Raising a lower bound one operator at a time: 7 electrons in 6 orbitals of Ni(CH₂)(CN)₂⁻

Ni(CH₂)(CN)₂⁻, trigonal planar at the metal. Its heavy atoms lie in the xz plane. We keep 7 electrons in 6 localized ROHF/def2-SVP orbitals of the quartet, and freeze the other 56. Filled in the mean field: 1 = dyz(Ni), 2 = sp(C5). Half filled: 3 = dxy(Ni), 4 = dz²(Ni), 5 = px(C2). Empty: 6 = outer dyz(Ni). Outer orbitals lie beyond the valence shells.

Let a_p and b_p remove an up and a down electron from orbital p, and E_pq = a_p†a_q + b_p†b_q. Then H = Σ h_pq E_pq + ½ Σ (pq|rs) (E_pq E_rs − δ_qr E_ps) is defined by these rounded integrals, with h_pq = h_qp and (pq|rs) = (qp|rs) = (rs|pq). Any others are set to zero. That can drop small repulsion integrals. With that and the rounding, this H is only a model of the active space. Energies are in millihartree.
h11 = −4336, h22 = −2709, h33 = −4289, h44 = −4122, h55 = −1732, h66 = −1785, h13 = −12, h16 = 704, h24 = 135, h25 = −27, h36 = −8, h45 = −10
(11|11) = 1010, (11|22) = 361, (11|33) = 939, (11|44) = 903, (11|55) = 292, (11|66) = 646, (22|22) = 616, (22|33) = 368, (22|44) = 360, (22|55) = 199, (22|66) = 334, (33|33) = 1025, (33|44) = 881, (33|55) = 285, (33|66) = 612, (44|44) = 912, (44|55) = 295, (44|66) = 594, (55|55) = 510, (55|66) = 282, (66|66) = 511
(12|12) = 2, (13|13) = 39, (14|14) = 28, (16|16) = 132, (23|23) = 4, (24|24) = 7, (25|25) = 4, (26|26) = 8, (34|34) = 41, (36|36) = 12, (45|45) = 4, (46|46) = 11, (56|56) = 2
(11|16) = −244, (11|24) = −33, (11|25) = 4, (22|13) = 7, (22|16) = −12, (22|24) = 9, (22|25) = 29, (22|36) = 6, (22|45) = 6, (33|16) = −223, (33|24) = −37, (33|25) = 5, (44|16) = −211, (44|24) = −33, (44|25) = 4, (55|16) = −10, (55|24) = −9, (55|25) = −19, (66|16) = −89, (66|24) = −15, (66|25) = 2
(12|26) = 4, (12|46) = 2, (13|36) = −13, (13|45) = −2, (14|26) = 3, (14|35) = −2, (14|46) = −10, (15|34) = 3, (16|24) = 13, (16|25) = −2, (23|26) = 3, (23|34) = −5, (24|25) = 2, (26|46) = 2, (34|56) = −2

E₀ is the lowest energy of this finite-basis H for N↑ = 5 up and N↓ = 2 down electrons. Write u_p = a_p†a_p and d_p = b_p†b_p for the occupations. ⟨H⟩ is linear in the moments, the expectation values of normal-ordered products, which make up the reduced density matrices (RDMs). As H is real, we can take the state to be real, so that a product and its adjoint have the same moment. Minimizing ⟨H⟩ over all values of the moments that meet a chosen set of necessary conditions is a semidefinite program, and gives a lower bound (the variational 2-RDM method, or bootstrap).

The N-representability conditions that we impose are:
- Sum rules: ⟨(N↑ − 5)X⟩ = ⟨(N↓ − 2)X⟩ = 0, where X is 1, a_p†a_q or b_p†b_q.
- Box bounds: a product of occupations has a moment between 0 and 1, and any other moment is within ±0.5.
- ⟨A†A⟩ ≥ 0 for each single operator A that is a product of one or two creators or annihilators.
- The square O†O has ⟨O†O⟩ ≥ 0 for every real combination O of the operators in a chosen basis, so that their moment matrix ⟨A†B⟩ is positive semidefinite. It has a block for each way of changing N↑ and N↓: a†a (with b†b and 1), a†b, b†a, aa, ba, bb, a†a†, a†b†, b†b†, a, b, a† and b†. Complete blocks give the P (pair), Q (hole pair) and G (particle–hole) conditions.

This H is small enough to diagonalize, so we do that first. To make a trial state, we take the main kets of the exact lowest state, and optimize and round their amplitudes. This trial state, which we don't normalize, gives an upper bound. In its kets, pq creates the singlet pair a_p†b_q† + a_q†b_p†, pp creates a_p†b_p†, and a lone p creates a_p†.
ψ = 1000|11 22 3 4 5⟩ − 41|22 66 3 4 5⟩ + 40|22 33 1 4 5⟩ − 10|22 36 1 4 5⟩ − 7|14 22 3 5 6⟩ − 5|16 44 2 3 5⟩ + 3|16 22 3 4 5⟩ − 2|11 44 2 3 5⟩ − 2|11 66 3 4 5⟩ + 2|12 44 3 5 6⟩ + |11 33 4 5 6⟩ − |16 55 2 3 4⟩
Its energy is U ≈ −13717.090, and its correlation energy, counted from its first ket, is 6.1. The orbitals hold 1.99, 2.00, 1.00, 1.00, 1.00 and 0.00 electrons, each rounded separately. By the gap we mean U minus the lower bound, and by a gain or loss a rise or fall of the lower bound. We also solve with complete blocks beforehand, and use that bound and E₀ to judge our progress and decide when to stop.

We start with the operators that come nearest to annihilating ψ, those whose ⟨A†A⟩ in ψ is under 0.3 times its average over all states with this number and spin:
Block a†a: all but the constant, u1, u2, u3, u4, u5, a6†a1, a6†a2, a6†a3, a6†a4, a6†a5, d1, d2, b3†b1, b3†b2, b4†b1, b4†b2, b5†b1, b5†b2, b6†b1 and b6†b2
Block a†b: all but a6†b1 and a6†b2
Block b†a: b1†a1, b1†a2, b1†a3, b1†a4, b1†a5, b1†a6, b2†a1, b2†a2, b2†a3, b2†a4, b2†a5, b2†a6, b3†a6, b4†a6, b5†a6, b6†a6
Block aa: a6a1, a6a2, a6a3, a6a4, a6a5
Block ba: all but b1a1, b2a1, b1a2, b2a2, b1a3, b2a3, b1a4, b2a4, b1a5 and b2a5
Block bb: all but b2b1
Block a†b†: all but a6†b3†, a6†b4†, a6†b5† and a6†b6†
Block b†b†: all but b3†b4†, b3†b5†, b3†b6†, b4†b5†, b4†b6† and b5†b6†
Block a: a6
Block b: all but b1 and b2
Block a†: all but a6†
Block b†: b1†, b2†
The bound is then −13936.0.

At each step we look for single operators or small groups that would rule out the current minimizer, and shortlist them, mainly by cheap estimates that use ψ. We try each candidate by solving again, and keep the one that raises the bound most per operator. Those that we show or work through are picked afterwards: the winner, and a sample that favours large gains and violations. Choices are made before rounding, and ties or very near ties are broken arbitrarily. Gains, losses and computed bounds follow from the rounded gaps, so a very small gain or loss shows as zero. Moments, matrix entries, weights and other diagnostics are each rounded from unrounded values, so they can disagree in the last digits, or show as zero when small. Numbers are computed in floating point unless they are called proved. Proved bounds are rounded outwards, and the windows between them come from the printed numbers, as do percentages. By the minimizer we mean the optimal moments, taken near their analytic centre if they aren't unique.

The dual solution is a certificate: it writes ⟨H⟩ as the bound plus nonnegative terms, such as weighted squares. A term's slack is its value in ψ, so the slacks add up to the gap and show where the bound, or ψ, falls short. In a tight certificate, an operator's square can therefore have a large weight only if the operator nearly annihilates ψ. A certificate's split into squares isn't unique, so squares that we quote in different places can come from different splits.

Step 1. The gap is 218.9. We try 29 candidates, and show 10.
Slack in each block or other part of the certificate, leaving out any that rounds to zero: box bounds 214, single operators 2, a†a 1, a†b 1, a†b† 1.
Terms with most slack, taking at most one from each block: 264(0.5 + ⟨a1†b1†b6a6⟩) has 121.
(a) The minimizer has ⟨u1b1†b6⟩ = 0.5 (0.01 in ψ; coefficient −488 in ⟨H⟩, counting every term with this moment), ⟨d1a1†a6⟩ = −0.5 (0.00 in ψ; coefficient −488 in ⟨H⟩), ⟨a1†b1†b6a6⟩ = −0.5 (−0.04 in ψ; coefficient 264 in ⟨H⟩), ⟨d1⟩ = 1, ⟨d6⟩ = 0, ⟨u1d1⟩ = 1, ⟨u1d6⟩ = 0, ⟨u6d1⟩ = 0 and ⟨b1†b6⟩ = 0.5. For O = a1†b1 + a1†b6 − 0.7 a6†b1,
⟨O†O⟩ = [⟨d1⟩ − ⟨u1d1⟩] + [⟨d6⟩ − ⟨u1d6⟩] + 0.49[⟨d1⟩ − ⟨u6d1⟩] + 2[⟨b1†b6⟩ − ⟨u1b1†b6⟩] + 1.4⟨d1a1†a6⟩ + 1.4⟨a1†b1†b6a6⟩ = 0.00 + 0.00 + 0.49 + 0.00 − 0.70 − 0.70 = −0.91, against 0.43 in ψ.
Adding a6†b1 would constrain ⟨a1†b1†b6a6⟩, ⟨a3†b1†b3a6⟩, ⟨a4†b1†b4a6⟩, ⟨a2†b1†b4a6⟩ and 3 more, whose box-bound terms have slack 121 + 13 + 10 + 3 + 3 = 150. It gains 177.4.
(b) The minimizer has ⟨u1⟩ = 1, ⟨u6⟩ = 0 and ⟨u6d6⟩ = 0. For O = a1†b1† + 0.4 a6†b6†,
⟨O†O⟩ = [1 − ⟨u1⟩ − ⟨d1⟩ + ⟨u1d1⟩] + 0.16[1 − ⟨u6⟩ − ⟨d6⟩ + ⟨u6d6⟩] + 0.8⟨a1†b1†b6a6⟩ = 0.00 + 0.16 − 0.40 = −0.24, against 0.13 in ψ.
Adding a6†b6† would constrain ⟨a1†b1†b6a6⟩, ⟨a2†b2†b6a6⟩, ⟨a4†b2†b6a6⟩, ⟨b1†b6⟩ and ⟨a1†a6⟩, whose box-bound terms have slack 121 + 8 + 2 + 2 + 2 = 135. It gains 150.9.
(c) The minimizer has ⟨u3a1†a6⟩ = −0.5 (0.00 in ψ; coefficient −420 in ⟨H⟩), ⟨a3†b1†b3a6⟩ = 0.5 (0.01 in ψ; coefficient −26 in ⟨H⟩), ⟨u3⟩ = 1, ⟨d3⟩ = 0, ⟨u1u3⟩ = 1, ⟨u3u6⟩ = 0, ⟨d1d3⟩ = 0 and ⟨a1†b3†b1a3⟩ = 0. For O = a1†a3 + b1†b3 − 0.7 a6†a3,
⟨O†O⟩ = [⟨u3⟩ − ⟨u1u3⟩] + [⟨d3⟩ − ⟨d1d3⟩] + 0.49[⟨u3⟩ − ⟨u3u6⟩] + 2⟨a1†b3†b1a3⟩ + 1.4⟨u3a1†a6⟩ − 1.4⟨a3†b1†b3a6⟩ = 0.00 + 0.00 + 0.49 + 0.00 − 0.70 − 0.70 = −0.91, against 0.47 in ψ.
Adding a6†a3 would constrain ⟨a3†b1†b3a6⟩ and ⟨u3a1†a6⟩, whose box-bound terms have slack 13 + 1 = 14. It gains 21.2.
Gains from other candidates: a6†a1 → 146.8; a6†a2 → 25.8; b6†b1 → 146.3; a6†b2 → 40.8; b6†a1 → 138.4; b1a1 → 150.2; b2b1 → 26.7.
We keep a6†b1, which moves an electron from dyz(Ni) to outer dyz(Ni) and flips its spin. To see why a1†b6 and a6†b1 go together, note that a1†b6|22 66 3 4 5⟩ = −a6†b1|11 22 3 4 5⟩. These kets have amplitudes −41 and 1000 in ψ, so they cancel in a1†b6 − 0.041 a6†b1. Its square averages to less than 0.000001 in ψ, against 0.0017 for a1†b6 alone. The new certificate has a6†b1 in the square of a1†b6 − 0.1 a3†b3 + 0.09 a6†b6 − 0.05 a6†b1 + …, with weight 2643, and its cross terms with a6†b1 supply all of the coefficient 264 of ⟨a1†b1†b6a6⟩ in ⟨H⟩.

In tables, O combines the new operators, and perhaps some already in the basis, so that its square has a negative average at the minimizer.

Step 2. The gap is 41.5. We try 29 candidates, and show 9.
The off-diagonal moments that lower the minimizer's energy most, relative to ψ, are ⟨u3b2†b4⟩ = 0.50 (0.00 in ψ; coefficient −74 in ⟨H⟩), ⟨u1b2†b4⟩ = 0.50 (0.00 in ψ; coefficient −66 in ⟨H⟩) and ⟨u4b2†b4⟩ = 0.50 (0.00 in ψ; coefficient −66 in ⟨H⟩).
The minimizer has ⟨b1†b2†b6b5⟩ = −0.5 (0.00 in ψ; coefficient 4 in ⟨H⟩), ⟨a2†b2†b6a6⟩ = −0.5 (0.00 in ψ; coefficient 16 in ⟨H⟩), ⟨u6⟩ = 0.00, ⟨d2⟩ = 1.00, ⟨d5⟩ = 0, ⟨u2u6⟩ = 0.00, ⟨d1d5⟩ = 0, ⟨d2d6⟩ = 0.00 and ⟨a2†b5†b1a6⟩ = 0. For O = a2†a6 + b1†b5 + 0.7 b6†b2,
⟨O†O⟩ = [⟨u6⟩ − ⟨u2u6⟩] + [⟨d5⟩ − ⟨d1d5⟩] + 0.49[⟨d2⟩ − ⟨d2d6⟩] + 2⟨a2†b5†b1a6⟩ + 1.4⟨a2†b2†b6a6⟩ + 1.4⟨b1†b2†b6b5⟩ = 0.00 + 0.00 + 0.49 + 0.00 − 0.70 − 0.70 = −0.91, against 0.48 in ψ.
Adding b6†b2 would constrain ⟨b1†b2†b6b4⟩, ⟨a2†b2†b6a6⟩, ⟨a4†b2†b6a6⟩ and ⟨b1†b2†b6b5⟩, whose box-bound terms have slack 9.9 + 8.0 + 2.0 + 2.0 = 21.9. It gains 20.9.
Other candidates:
add | O | ⟨O†O⟩ | in ψ | gain
b4†b2 | b1†b6 − d4 + 0.7 b4†b2 | −0.91 | 0.49 | 22.8
b5†b2 | b1†b6 + b5†b4 − 0.7 b5†b2 | −0.91 | 0.49 | 4.9
a6†b2 | a2†b3 + a2†b6 − 0.7 a6†b2 | −0.91 | 0.48 | 27.9
b3†a2, b4†a1, b6†a4 | b2†a6 − 0.3 b3†a2 − 0.3 b4†a1 − 0.3 b6†a4 | −0.63 | 0.26 | 17.8
b2a1 | b4a6 − b5a6 + 0.7 b2a1 | −0.91 | 0.48 | 14.9
b2a2 | b4a2 − b3a6 − 0.7 b2a2 | −0.91 | 0.49 | 11.5
b2a4 | b4a4 − 0.4 b2a4 | −0.24 | 0.16 | 2.9
a6†b6† | a2†b2† + 0.4 a6†b6† | −0.24 | 0.16 | 10.2
We keep a6†b2, which moves an electron from sp(C5) to outer dyz(Ni) and flips its spin.

Step 3. The gap is 13.56. We try 29 candidates, and show 9.
Off the diagonal, the energy is lowered most by ⟨b1†b2†b6b4⟩ = 0.5 (0.00 in ψ; coefficient −20 in ⟨H⟩), ⟨a1†b1†b6a6⟩ = −0.050 (−0.041 in ψ; coefficient 264 in ⟨H⟩) and ⟨b1†b2†b6b5⟩ = −0.5 (0.00 in ψ; coefficient 4 in ⟨H⟩).
The minimizer has ⟨b1†b2†b6b4⟩ = 0.5 (0.00 in ψ; coefficient −20 in ⟨H⟩), ⟨d1⟩ = 0.99, ⟨d2⟩ = 1.00, ⟨d4⟩ = 0.00, ⟨d6⟩ = 0.00, ⟨d1d2⟩ = 0.99 and ⟨d4d6⟩ = 0.00. For O = b1†b2† − 0.4 b4†b6†,
⟨O†O⟩ = [1 − ⟨d1⟩ − ⟨d2⟩ + ⟨d1d2⟩] + 0.16[1 − ⟨d4⟩ − ⟨d6⟩ + ⟨d4d6⟩] − 0.8⟨b1†b2†b6b4⟩ = 0.00 + 0.16 − 0.40 = −0.24, against 0.16 in ψ.
Adding b4†b6† would constrain ⟨b1†b2†b6b4⟩, whose box-bound term has slack 9.9. It gains 9.13.
Other candidates:
add | O | ⟨O†O⟩ | in ψ | gain
b4†b1 | b2†b6 − 0.4 b4†b1 | −0.24 | 0.16 | 9.19
b4†b1, b5†b1 | b2†b6 − 0.4 b4†b1 + 0.4 b5†b1 | −0.48 | 0.31 | 11.18
b4†b2 | b1†b6 + 0.4 b4†b2 | −0.24 | 0.16 | 9.93
b6†b1 | b2†b5 − 0.4 b6†b1 | −0.24 | 0.16 | 11.77
b6†b2 | b1†b5 + 0.4 b6†b2 | −0.24 | 0.16 | 9.96
b2b1 | b6b5 + 0.4 b2b1 | −0.24 | 0.16 | 11.31
b4†b6†, b5†b6† | b1†b2† − 0.4 b4†b6† + 0.4 b5†b6† | −0.48 | 0.31 | 11.12
b5†b6† | b1†b2† + 0.4 b5†b6† | −0.24 | 0.16 | 1.92
We keep b6†b1, which moves an electron from dyz(Ni) to outer dyz(Ni). Note that a1†a6|22 66 3 4 5⟩ = b6†b1|11 22 3 4 5⟩. These kets have amplitudes −41 and 1000 in ψ, so they cancel in a1†a6 + 0.041 b6†b1. Its square averages to 0.000066 in ψ, against 0.0017 for a1†a6 alone. The new certificate has b6†b1 in the square of a1†a6 − 0.26 a3†a1 + 0.21 b2†b4 + 0.05 b6†b1 + …, with weight 908, and its cross terms with b6†b1 supply all of the coefficient −20 of ⟨b1†b2†b6b4⟩ in ⟨H⟩.

If a square averages to −v at the minimizer, forcing it up to zero should raise the bound by about kv²/2, where k is its stiffness. A new operator often gains more than that, since it allows other squares too. One extra solve gives the stiffness of every square: 1/k = gᵀ(∇²Φ)⁻¹g, where g is the gradient of that average with respect to the independent moments, and Φ = −μ Σ log det is the interior-point solver's barrier, summed over the blocks and scalar inequalities, at the central path's point with μ = gap/200. These estimates can be a poor guide, so we leave them out at steps where box bounds account for much of the gap, and out of a step's table, or its set of worked examples, if that has an estimate far above the gap.

Step 4. The gap is 1.785. We try 30 candidates, and show 8.
Terms with most slack: the square of a1†b2 + 0.25 a1†b4 + 0.23 a2†b6 + 0.22 a6†b4 + … with weight 292 has 0.53; the square of b6b2 − 0.27 b4b1 − 0.24 b6b4 + 0.17 b3b2 + … with weight 144 has 0.27; the square of a1†a6 − 0.24 a3†a1 + 0.21 b2†b4 − 0.18 u6 + … with weight 910 has 0.20.
(a) The minimizer has ⟨a1†b2†b4a6⟩ = −0.05 (−0.01 in ψ; coefficient 26 in ⟨H⟩). For A = b1†b6, B = b2†b4 and C = a6†a1,
⟨A†A⟩ = ⟨d6⟩ − ⟨d1d6⟩ = 0.0026
⟨A†B⟩ = −⟨b1†b4†b6b2⟩ = −0.0001, ⟨B†B⟩ = ⟨d4⟩ − ⟨d2d4⟩ = 0.0042
⟨A†C⟩ = ⟨a1†b1†b6a6⟩ = −0.049, ⟨B†C⟩ = ⟨a1†b2†b4a6⟩ = −0.050, ⟨C†C⟩ = ⟨u1⟩ − ⟨u1u6⟩ = 1.00
So O = A + 0.8B + 0.1C has ⟨O†O⟩ = −0.0027, against 0.0030 in ψ.
Adding a6†a1 would give the enlarged matrix the lowest eigenvalue −0.0025, whose eigenvector's square has stiffness 100000, which suggests a gain of 0.31. It gains 0.845.
(b) The minimizer has ⟨a1†b2†b4a6⟩ = −0.05 (−0.01 in ψ; coefficient 26 in ⟨H⟩). For A = a1†a6, B = b4†b2 and C = b6†b1,
⟨A†A⟩ = ⟨u6⟩ − ⟨u1u6⟩ = 0.0026
⟨A†B⟩ = ⟨a1†b2†b4a6⟩ = −0.050, ⟨B†B⟩ = ⟨d2⟩ − ⟨d2d4⟩ = 1.00
⟨A†C⟩ = ⟨a1†b1†b6a6⟩ = −0.049, ⟨B†C⟩ = −⟨b1†b4†b6b2⟩ = 0.00, ⟨C†C⟩ = ⟨d1⟩ − ⟨d1d6⟩ = 0.99
So O = A + 0.05B + 0.05C has ⟨O†O⟩ = −0.0023, against 0.0020 in ψ.
Adding b4†b2 would give eigenvalue −0.0028 and stiffness 16000, so we expect 0.063. It gains 1.016.
Gains from other candidates: d1 and d2 → 0.639; b4†a1 → 0.225; a6†b3† and a6†b6† → 0.306; a6†b4† → 0.283; a6†b6† → 0.251; b4†b6† → 0.034.
We keep b4†b2, which moves an electron from sp(C5) to dz²(Ni).

Step 5. The gap is 0.769. We try 29 candidates, and show 11.
Terms with most slack: the square of a1†b2 + 0.44 a2†b6 + 0.33 a6†b4 − 0.31 a3†b2 + … with weight 178 has 0.29; the square of a1†a6 + 0.17 d6 + 0.15 b1†b6 − 0.14 u6 + … with weight 1016 has 0.14; the square of b6b2 − 0.32 b4b1 − 0.31 b6b4 + 0.15 b3b2 + … with weight 62 has 0.12.
(a) For A = a1†b1† and B = a6†b6†,
⟨A†A⟩ = 1 − ⟨u1⟩ − ⟨d1⟩ + ⟨u1d1⟩ = 0.0013
⟨A†B⟩ = ⟨a1†b1†b6a6⟩ = −0.046, ⟨B†B⟩ = 1 − ⟨u6⟩ − ⟨d6⟩ + ⟨u6d6⟩ = 1.00
So O = A + 0.05B has ⟨O†O⟩ = −0.00080, against 0.000085 in ψ.
Adding a6†b6† would give eigenvalue −0.0014 and stiffness 380000, so we expect 0.37. It gains 0.262.
(b) The minimizer has ⟨d4b1†b6⟩ = 0.0010 (0.0000 in ψ; coefficient −402 in ⟨H⟩) and ⟨a1†b1†b6a6⟩ = −0.046 (−0.041 in ψ; coefficient 264 in ⟨H⟩). For A = b1†b6, B = d4, C = a6†a1 and D = b4†b2,
⟨A†A⟩ = ⟨d6⟩ − ⟨d1d6⟩ = 0.00193
⟨A†B⟩ = ⟨d4b1†b6⟩ = 0.0010, ⟨B†B⟩ = ⟨d4⟩ = 0.0027
⟨A†C⟩ = ⟨a1†b1†b6a6⟩ = −0.0457, ⟨B†C⟩ = ⟨d4a1†a6⟩ = 0.000, ⟨C†C⟩ = ⟨u1⟩ − ⟨u1u6⟩ = 1.00
⟨A†D⟩ = −⟨b1†b2†b6b4⟩ = −0.016, ⟨B†D⟩ = ⟨b2†b4⟩ = 0.011, ⟨C†D⟩ = ⟨a1†b4†b2a6⟩ = 0.00, ⟨D†D⟩ = ⟨d2⟩ − ⟨d2d4⟩ = 1.00
So O = A − 0.3B + 0.05C + 0.02D has ⟨O†O⟩ = −0.00087, against 0.00051 in ψ.
Adding a6†a1 would give eigenvalue −0.0011 and stiffness 130000, so we expect 0.079. It gains 0.271.
Gains from other candidates: the constant → 0.015; u1 → 0.015; u2 → 0.015; a6†a1, d1 and d2 → 0.699; b4†b1 → 0.011; b6†a1 → 0.175; b2b1 → 0.030; a6†b3† → 0.087; a6†b4† → 0.014.
We keep a6†a1, which moves an electron from dyz(Ni) to outer dyz(Ni). Note that b1†b6|22 66 3 4 5⟩ = a6†a1|11 22 3 4 5⟩. These kets have amplitudes −41 and 1000 in ψ, so they cancel in b1†b6 + 0.041 a6†a1. Its square averages to 0.00020 in ψ, against 0.0019 for b1†b6 alone.

Step 6. The gap is 0.498. We try 26 candidates, and show 6.
Terms with most slack: the square of a2†b6 + 0.66 a1†b2 − 0.26 a1†b4 − 0.2 a6†b5 + … with weight 255 has 0.18; the square of b1†b6 + 0.57 d6 − 0.4 a1†a6 − 0.35 d4 + … with weight 304 has 0.13; the square of a3†b3† − 0.81 a5†b5† + 0.7 a1†b1† + 0.52 a1†b6† + … with weight 81 has 0.05.
add | lowest eigenvector of the enlarged matrix | eigenvalue −v | eigenvector's square in ψ | k | kv²/2 | gain
u1 | 0.9 b1†b3 − 0.3 b1†b6 − 0.2 b2†b4 + 0.06 u1 + … | −0.0022 | 0.0031 | 6100 | 0.015 | 0.159
d1 | 0.9 b1†b3 − 0.3 b1†b6 − 0.2 b2†b4 + 0.06 d1 + … | −0.0022 | 0.0031 | 6300 | 0.015 | 0.172
b3†a1 | 0.8 b1†a6 + 0.6 b1†a1 − 0.08 b3†a6 − 0.03 b3†a1 + … | −0.00060 | 0.00086 | 80000 | 0.014 | 0.026
b6†a1 | b1†a6 + 0.2 b1†a1 − 0.1 b6†a6 − 0.04 b6†a1 + … | −0.0012 | 0.00022 | 310000 | 0.22 | 0.165
b2b1 | 0.9 b4b3 + 0.5 b3b2 − 0.2 b6b2 − 0.08 b2b1 + … | −0.0048 | 0.0034 | 2000 | 0.023 | 0.023
a6†b6† | a1†b1† − 0.2 a6†b1† − 0.1 a1†b6† + 0.04 a6†b6† + … | −0.0013 | 0.00009 | 390000 | 0.33 | 0.286
We keep a6†b6†, which puts a pair into outer dyz(Ni). Note that a1†b1†|22 66 3 4 5⟩ = a6†b6†|11 22 3 4 5⟩. These kets have amplitudes −41 and 1000 in ψ, so they cancel in a1†b1† + 0.041 a6†b6†. Its square averages to 0.000003 in ψ, against 0.0017 for a1†b1† alone.

With 6 operators added, the bound is −13717.302 and the gap is 0.212. We stop here, because little is left to gain in this way.

To judge what completing one block would gain, we can add up kv²/2 over the negative eigenvectors that it would have at the last minimizer:
block | lowest eigenvalue | Σ kv²/2 | gain
a†a | −0.0042 | 0.026 | 0.197
b†a | −0.00034 | 0.006 | 0.019
aa | 0.0001 | 0 | 0.000
ba | 0 | 0 | 0.000
bb | −0.0040 | 0.013 | 0.025
a†a† | −0.000021 | 0.001 | 0.003
a†b† | −0.00039 | 0.008 | 0.041
b†b† | −0.0027 | 0.006 | 0.013
Completing every block, which gives all of P, Q and G, would leave a gap of 0.014. Adding the T1 and T2 conditions as well, ⟨O†O + OO†⟩ ≥ 0 for every cubic O, would leave 0.006.

To see which of the first 5 choices still matter, we take each out of the final basis in turn:
operators | gain when added | loss if removed now
a6†b1 | 177.4 | 26.50
a6†b2 | 27.9 | 3.00
b6†b1 | 11.77 | 2.301
b4†b2 | 1.016 | 0.457
a6†a1 | 0.271 | 0.295

A cheaper search takes the candidate with the highest score per operator at each step, without trying the others. Let −v be the lowest eigenvalue that the candidate's block would have at the minimizer, and s the average in ψ of that eigenvector's square. From the same start, each score picks up to 6 operators, and stops sooner if it finds no candidate that fits. These are its picks, and the gap after each:
By the violation v: a6†b1 → 41.5; a6†b2 → 13.56; b6†b1 → 1.785; b4†b2 → 0.769; b2b1 → 0.739; a6†b6† → 0.489.
By the relative violation v/(v + s): a6†b1 → 41.5; b6†a1 → 41.3; a6†b2 → 13.40; a6†a1 → 12.63; a6†b6† → 12.56; a6†b3† → 12.56.
By their product v²/(v + s): a6†b1 → 41.5; a6†b2 → 13.56; b6†b1 → 1.785; a6†a1 → 0.940; a6†b4† → 0.800; a6†b6† → 0.540.
The search above left 0.212 after 6 operators.

The sum-of-squares certificate for the conditions that we chose, rounded to rational numbers and verified in exact arithmetic, proves E₀ ≥ −13717.302. These are some of its main squares:
weight | operator | slack
1045 | a1†b6 − 0.25 a3†b3 − 0.2 a4†b4 − 0.13 a1†b1 + … | 0.002
858 | a6†b6 + 0.37 a1†b1 + 0.31 a4†b2 − 0.1 a2†b2 + … | 0.011
811 | a3†b6† − 0.24 a2†b4† − 0.24 a1†b3† + 0.17 a2†b2† + … | 0.007
748 | a1†b1† − 0.24 a1†b6† + 0.17 a3†b1† + 0.15 a2†b2† + … | 0.018
703 | a1†a6 + 0.62 b1†b6 + 0.21 a3†a1 + 0.15 b2†b4 + … | 0.034
271 | b1†b6 − 0.26 d4 + 0.2 u6 + 0.17 b1†b3 + … | 0.029
Since a1†b6 takes an electron from the nearly empty outer dyz(Ni), it nearly annihilates ψ, and its square averages to only 0.0017 there.

With the trial state, we have proved −13717.302 ≤ E₀ ≤ −13717.089, a window of 0.213, or 3.5% of ψ's correlation energy. Our earlier diagonalization gave E₀ ≈ −13717.096, so the lower bound is off by 0.206 and the upper by 0.007.